Sharing out the kinetic energy in H₈⁷⁺ as a piece of the diamond lattice

Nuclei 1–8, each of charge 1, are fixed at (0,0,3), (0,2,1), (1,1,2), (2,0,1), (3,1,0), (4,2,1), (5,1,2) and (5,3,0), in units of 0.5/√3. An electron in ℝ³, at distances r₁, …, r₈ from them, has H = −½Δ − 1/r₁ − … − 1/r₈ in atomic units. How well do fragments of fewer than 8 nuclei bound its ground energy E from below?

Bounds are rounded outwards (lower ones down, upper ones up). Gaps, and the percentages of them closed, come from the printed bounds.

The point group C₂ makes the sites within {1,8}, {2,7}, {3,6} and {4,5} equivalent. The distances are
site | to 1 | to 2 | to 3 | to 4 | to 5 | to 6 | to 7 | to 8
1 | 0 | 0.816 | 0.5 | 0.816 | 1.26 | 1.41 | 1.5 | 1.89
2 | 0.816 | 0 | 0.5 | 0.816 | 0.957 | 1.15 | 1.5 | 1.5
3 | 0.5 | 0.5 | 0 | 0.5 | 0.816 | 0.957 | 1.15 | 1.41
4 | 0.816 | 0.816 | 0.5 | 0 | 0.5 | 0.816 | 0.957 | 1.26

If H is an average of Hamiltonians with charges on fewer sites, E is at least the average of their ground energies, since H's ground state is a trial state for each of these fragments. If each fragment's weight is shared among its images under C₂, it's enough to match the total charges 2 on {1,8}, 2 on {2,7}, 2 on {3,6} and 2 on {4,5}. Single atoms do best with charge 8 each and the weights 1/4, 1/4, 1/4 and 1/4, which gives E ≥ −32. For more sites, a search with linear programs picks weights, and charges in steps of 0.5. Beyond pairs it skips some sets of sites, favouring the most spread out. Pairs are certified in spheroidal coordinates, larger fragments by Birman–Schwinger.

With nearest-neighbour pairs:
−½Δ − 5/r₁ − 2.5/r₃ (sites 0.5 apart) ≥ −17.74, weight 2/5
−½Δ − 5/r₂ − 2.5/r₃ (sites 0.5 apart) ≥ −17.74, weight 2/5
−½Δ − 5/r₄ − 5/r₅ (sites 0.5 apart) ≥ −24.85, weight 1/5
The charges add up: (2/5)(5) = 2 on {1,8}; (2/5)(5) = 2 on {2,7}; (2/5)(2.5) + (2/5)(2.5) = 2 on {3,6}; (1/5)(10) = 2 on {4,5}. So E ≥ −(2/5)(17.74) − (2/5)(17.74) − (1/5)(24.85) ≥ −19.17.

With all pairs:
−½Δ − 4/r₁ − 4/r₅ (sites 1.26 apart) ≥ −11.57, weight 1/2
−½Δ − 4/r₂ − 4/r₇ (sites 1.5 apart) ≥ −10.86, weight 1/4
−½Δ − 4/r₃ − 4/r₆ (sites 0.957 apart) ≥ −13.00, weight 1/4
The charges add up: (1/2)(4) = 2 on {1,8}; (1/4)(8) = 2 on {2,7}; (1/4)(8) = 2 on {3,6}; (1/2)(4) = 2 on {4,5}. So E ≥ −(1/2)(11.57) − (1/4)(10.86) − (1/4)(13.00) ≥ −11.75.

With triples:
−½Δ − 2.5/r₁ − 2/r₂ − 3/r₆ (sites 0.816, 1.41, 1.15 apart) ≥ −8.68, weight 1/12
−½Δ − 3/r₁ − 2/r₄ − 3/r₆ (sites 0.816, 1.41, 0.816 apart) ≥ −10.12, weight 7/12
−½Δ − 3/r₁ − 2.5/r₅ − 2.5/r₇ (sites 1.26, 1.5, 0.816 apart) ≥ −9.29, weight 1/72
−½Δ − 2.5/r₂ − 2.5/r₄ − 3/r₇ (sites 0.816, 1.5, 0.957 apart) ≥ −9.91, weight 17/72
−½Δ − 3/r₂ − 2.5/r₄ − 3/r₇ ≥ −10.70, weight 1/12
The charges add up: (1/12)(2.5) + (7/12)(3) + (1/72)(3) = 2 on {1,8}; (1/12)(2) + (1/72)(2.5) + (17/72)(5.5) + (1/12)(6) = 2 on {2,7}; (1/12)(3) + (7/12)(3) = 2 on {3,6}; (7/12)(2) + (1/72)(2.5) + (17/72)(2.5) + (1/12)(2.5) = 2 on {4,5}. So E ≥ −(1/12)(8.68) − (7/12)(10.12) − (1/72)(9.29) − (17/72)(9.91) − (1/12)(10.70) ≥ −9.99.

With quadruples:
−½Δ − 1.5/r₁ − 1.5/r₂ − 2/r₄ − 2.5/r₆ (sites 0.816, 0.816, 1.41, 0.816, 1.15, 0.816 apart) ≥ −9.09, weight 50/101
−½Δ − 2/r₁ − 1.5/r₂ − 1.5/r₄ − 2.5/r₆ ≥ −8.75, weight 26/101
−½Δ − 2.5/r₁ − 2/r₂ − 2/r₄ − 3/r₆ ≥ −11.97, weight 4/101
−½Δ − 2.5/r₁ − 2.5/r₂ − 2.5/r₅ − 2.5/r₇ (sites 0.816, 1.26, 1.5, 0.957, 1.5, 0.816 apart) ≥ −11.71, weight 16/101
−½Δ − 2.5/r₁ − 1.5/r₄ − 1.5/r₅ − 2.5/r₈ (sites 0.816, 1.26, 1.89, 0.5, 1.26, 0.816 apart) ≥ −8.84, weight 5/101
The charges add up: (50/101)(1.5) + (26/101)(2) + (4/101)(2.5) + (16/101)(2.5) + (5/101)(5) = 2 on {1,8}; (50/101)(1.5) + (26/101)(1.5) + (4/101)(2) + (16/101)(5) = 2 on {2,7}; (50/101)(2.5) + (26/101)(2.5) + (4/101)(3) = 2 on {3,6}; (50/101)(2) + (26/101)(1.5) + (4/101)(2) + (16/101)(2.5) + (5/101)(3) = 2 on {4,5}. So E ≥ −(50/101)(9.09) − (26/101)(8.75) − (4/101)(11.97) − (16/101)(11.71) − (5/101)(8.84) ≥ −9.52.

All 8 nuclei together, with 9 Sturmian shells each, give −9.1645 ≤ E ≤ −9.1559 in 1.1 s. Gaps are measured from −9.1559.
fragments | site sets tried | lower | gap/(−E) | previous gap closed | added time
atoms | 4 | −32 | 250% | – | –
nearest-neighbour pairs | 4 | −19.17 | 109% | 56% | 0.3 s
all pairs | 16 | −11.75 | 28% | 74% | 0.4 s
triples | 16 | −9.99 | 9.1% | 68% | 25 s
quadruples | 14 | −9.52 | 4.0% | 56% | 33 s

By weight, the chosen pairs are 1.24 apart, against 0.962 over all 28 pairs. Searching again without one pair and its equivalents takes −11.75 to −12.04 for {1,5}, −11.77 for {2,7} and −11.77 for {3,6}. The pair bound lets each fragment choose its own state, with these uncertified moments:
state | ⟨−½Δ⟩ | ⟨1/r⟩ at 1,8 | ⟨1/r⟩ at 2,7 | ⟨1/r⟩ at 3,6 | ⟨1/r⟩ at 4,5
{1,5}, charges 4, 4 | 7.07 | 2.33 | – | – | 2.33
{2,7}, charges 4, 4 | 7.34 | – | 2.27 | – | –
{3,6}, charges 4, 4 | 7.05 | – | – | 2.51 | –
all 8 | 2.8 | 1.10 | 1.29 | 1.71 | 1.86
On average they pay 7.13 of kinetic energy for 18.9 of attraction, where the real state pays 2.8 for 12.0.